A correlation in the Ising ferromagnet in a field on a three-dimensional net with coordination 3 and 5

The infinite net has sites A, B, C and D in each cell (x,y,z). The bonds are A–B(0,−1,0), A–C, A–C(0,0,−1), B–D, B–D(0,0,−1), C–C(1,0,0), C–D, D–D(1,0,0) and their translates, where a bare letter means cell 0. Each site has a spin + or −, and δᵢⱼ is 1 for equal spins and 0 otherwise, while uᵢ is 1 for + and 0 for −. The Boltzmann weight has a factor (4/3)^δᵢⱼ for each bond and (4/3)^uᵢ for each site. Up to a shift of the energy's zero, that is H = −ΣJσᵢσⱼ − hΣσᵢ with βJ = 0.144 and βh = 0.144. Bound ⟨δᵢⱼ⟩ on sites A and B(0,−1,0), averaged over the lattice's symmetries, in any periodic Gibbs state.

Bounds are rounded outwards (lower ones down, upper ones up), and the gaps between them come from the printed numbers.

Averaging over lattice symmetries keeps a state Gibbs. In a Gibbs state any finite set of free sites has Boltzmann probabilities given its boundary (the Dobrushin–Lanford–Ruelle equations), but the boundary's distribution is unknown. So any quantity's average lies between its least and greatest conditional mean, and terms that average to zero by symmetry may be added to it first. The tables give these conditional means, with one boundary state for each distinct row of means, and in each ⟨X⟩ is the wanted average.

Let site 0 = A be free, with the boundary 1 = B(0,−1,0), 2 = C, 3 = C(0,0,−1). Take X = δ₀₁, Y = u₀ and V = u₁. By symmetry ⟨Y⟩ = ⟨V⟩.
boundary | odds +:− | X | Y | V | X + (1/8)(Y − V) | X + (1/5)(Y − V)
+++ | 256:81 | 256/337 | 256/337 | 1 | 0.730 | 0.7116
++− | 16:9 | 16/25 | 16/25 | 1 | 0.595 | 0.568
+−− | 1:1 | 1/2 | 1/2 | 1 | 7/16 | 0.400
−++ | 16:9 | 9/25 | 16/25 | 0 | 0.440 | 0.488
−+− | 1:1 | 1/2 | 1/2 | 0 | 0.563 | 0.600
−−− | 9:16 | 16/25 | 9/25 | 0 | 0.685 | 89/125
X + (1/8)(Y − V) is least at +−−, so ⟨X⟩ ≥ 7/16. X + (1/5)(Y − V) is greatest at −−−, so ⟨X⟩ ≤ 89/125.

Let sites 0 = B(0,−1,0) and 1 = A be free, with the boundary 2 = D(0,−1,0), 3 = D(0,−1,−1), 4 = C, 5 = C(0,0,−1). Take X = δ₀₁.
boundary | odds ++:+−:−+:−− | X
++++ | 4096:1296:1296:729 | 4825/7417
+++− | 256:144:81:81 | 337/562
++−− | 256:256:81:144 | 400/737
+−+− | 16:9:9:9 | 25/43
+−−− | 16:16:9:16 | 32/57
X is least at ++−−, so ⟨X⟩ ≥ 400/737. X is greatest at ++++, so ⟨X⟩ ≤ 4825/7417.

Let sites 0 = C(0,0,−1), 1 = B(0,−1,0) and 2 = A be free, with the boundary 3 = A(0,0,−1), 4 = C(1,0,−1), 5 = C(−1,0,−1), 6 = D(0,0,−1), 7 = D(0,−1,0), 8 = D(0,−1,−1), 9 = C. Take X = δ₁₂, Y = u₁ and V = u₂. By symmetry ⟨Y⟩ = ⟨V⟩.
boundary | X | Y | V | X − (1/28)(Y − V) | X − (2/5)(Y − V)
+++++++ | 0.64150 | 0.72427 | 193/274 | 0.641 | 0.63354
++++++− | 0.5889 | 0.7085 | 193/337 | 0.584 | 0.535
+++++−+ | 0.5964 | 0.5964 | 0.6884 | 0.600 | 0.633
+++++−− | 0.578 | 0.578 | 0.554 | 0.577 | 0.568
++++−−+ | 0.546 | 0.454 | 0.671 | 0.554 | 0.633
++++−−− | 0.565 | 0.435 | 386/723 | 0.569 | 0.605
+++−+++ | 0.636 | 0.723 | 0.692 | 0.635 | 0.624
+++−++− | 0.583 | 0.707 | 0.558 | 0.578 | 0.523
+++−+−+ | 0.5945 | 0.5945 | 337/499 | 0.597 | 0.627
+++−+−− | 0.575 | 0.575 | 337/625 | 0.574 | 0.561
+++−−−+ | 0.548 | 0.452 | 0.657 | 0.555 | 0.630
+++−−−− | 0.5674 | 0.4326 | 0.5189 | 0.570 | 0.602
++−−+++ | 0.630 | 0.721 | 337/499 | 0.628 | 0.612
++−−++− | 0.5755 | 0.7045 | 337/625 | 0.570 | 0.509
++−−+−+ | 562/949 | 562/949 | 625/949 | 0.595 | 0.619
++−−+−− | 0.573 | 0.573 | 0.520 | 0.571 | 0.552
++−−−−+ | 344/625 | 281/625 | 16/25 | 0.557 | 0.627
++−−−−− | 57/100 | 43/100 | 1/2 | 0.573 | 0.598
+−−−+++ | 0.6226 | 0.7186 | 0.6572 | 0.620 | 0.598
+−−−++− | 0.5674 | 304/433 | 0.5189 | 0.561 | 0.494
+−−−+−+ | 0.5896 | 0.5896 | 16/25 | 0.591 | 0.610
+−−−+−− | 57/100 | 57/100 | 1/2 | 0.568 | 0.542
+−−−−−+ | 0.553 | 0.447 | 0.621 | 0.559 | 0.623
+−−−−−− | 0.573 | 0.427 | 0.480 | 0.575 | 0.594
−−−−+++ | 0.616 | 0.717 | 16/25 | 0.613 | 0.585
−−−−++− | 0.559822 | 0.699822 | 1/2 | 0.55269 | 0.480
−−−−+−+ | 0.587 | 0.587 | 0.622 | 0.588 | 0.601
−−−−+−− | 0.567 | 0.567 | 0.481 | 0.564 | 0.533
−−−−−−+ | 0.5556 | 0.4444 | 512/849 | 0.561 | 0.619
−−−−−−− | 0.5755 | 0.4245 | 288/625 | 0.577 | 0.590
X − (1/28)(Y − V) is least at −−−−++−, so ⟨X⟩ ≥ 0.5526. X − (2/5)(Y − V) is greatest at +++++++, so ⟨X⟩ ≤ 0.6336.

Using every such identity gives a linear program for the boundary states' probabilities. Each row below adds one set of free sites, which replaces any that it contains. Gaps are relative to |⟨δᵢⱼ⟩ − 1/2|, the distance from random states, which is 0.0953 at the last row's midpoint.
region added | unknowns | ⟨δᵢⱼ⟩ ≥ | ⟨δᵢⱼ⟩ ≤ | gap | time
each single site | 24 | 0.509 | 0.711 | 212% | 0.04 s
B(0,−1,0), A | 25 | 0.568 | 0.627 | 62% | 0.02 s
C(0,0,−1), A | 55 | 0.575 | 0.617 | 44% | 0.04 s
C, D | 113 | 0.577 | 0.616 | 41% | 0.07 s
C(0,0,−1), B(0,−1,0), A | 154 | 0.588 | 0.602 | 15% | 0.08 s
A, C, A(0,0,1) | 214 | 0.588 | 0.602 | 15% | 0.2 s
B(0,−1,0), A, C, A(0,0,1) | 250 | 0.588 | 0.602 | 15% | 0.2 s
B(0,−1,0), A, C, B(0,−1,1), A(0,0,1) | 178 | 0.588 | 0.602 | 15% | 0.1 s
B(0,−1,0), D(0,−1,0), A, C, B(0,−1,1), A(0,0,1) | 274 | 0.5903 | 0.6002 | 10% | 0.4 s

In row 8, the range is [0.546, 0.640] from one region and its own symmetries alone, [0.578, 0.610] with identities between single sites and [0.588, 0.602] with those between pairs. Using translations as the only lattice symmetry gives [0.585, 0.603]. With the weight (4/3)^(δᵢⱼ) changed to w^(δᵢⱼ), row 8 gives [0.536, 0.537] at w = 11/10, [0.559, 0.564] at w = 6/5, [0.664, 0.710] at w = 5/3 and [0.589, 0.904] at w = 5/2.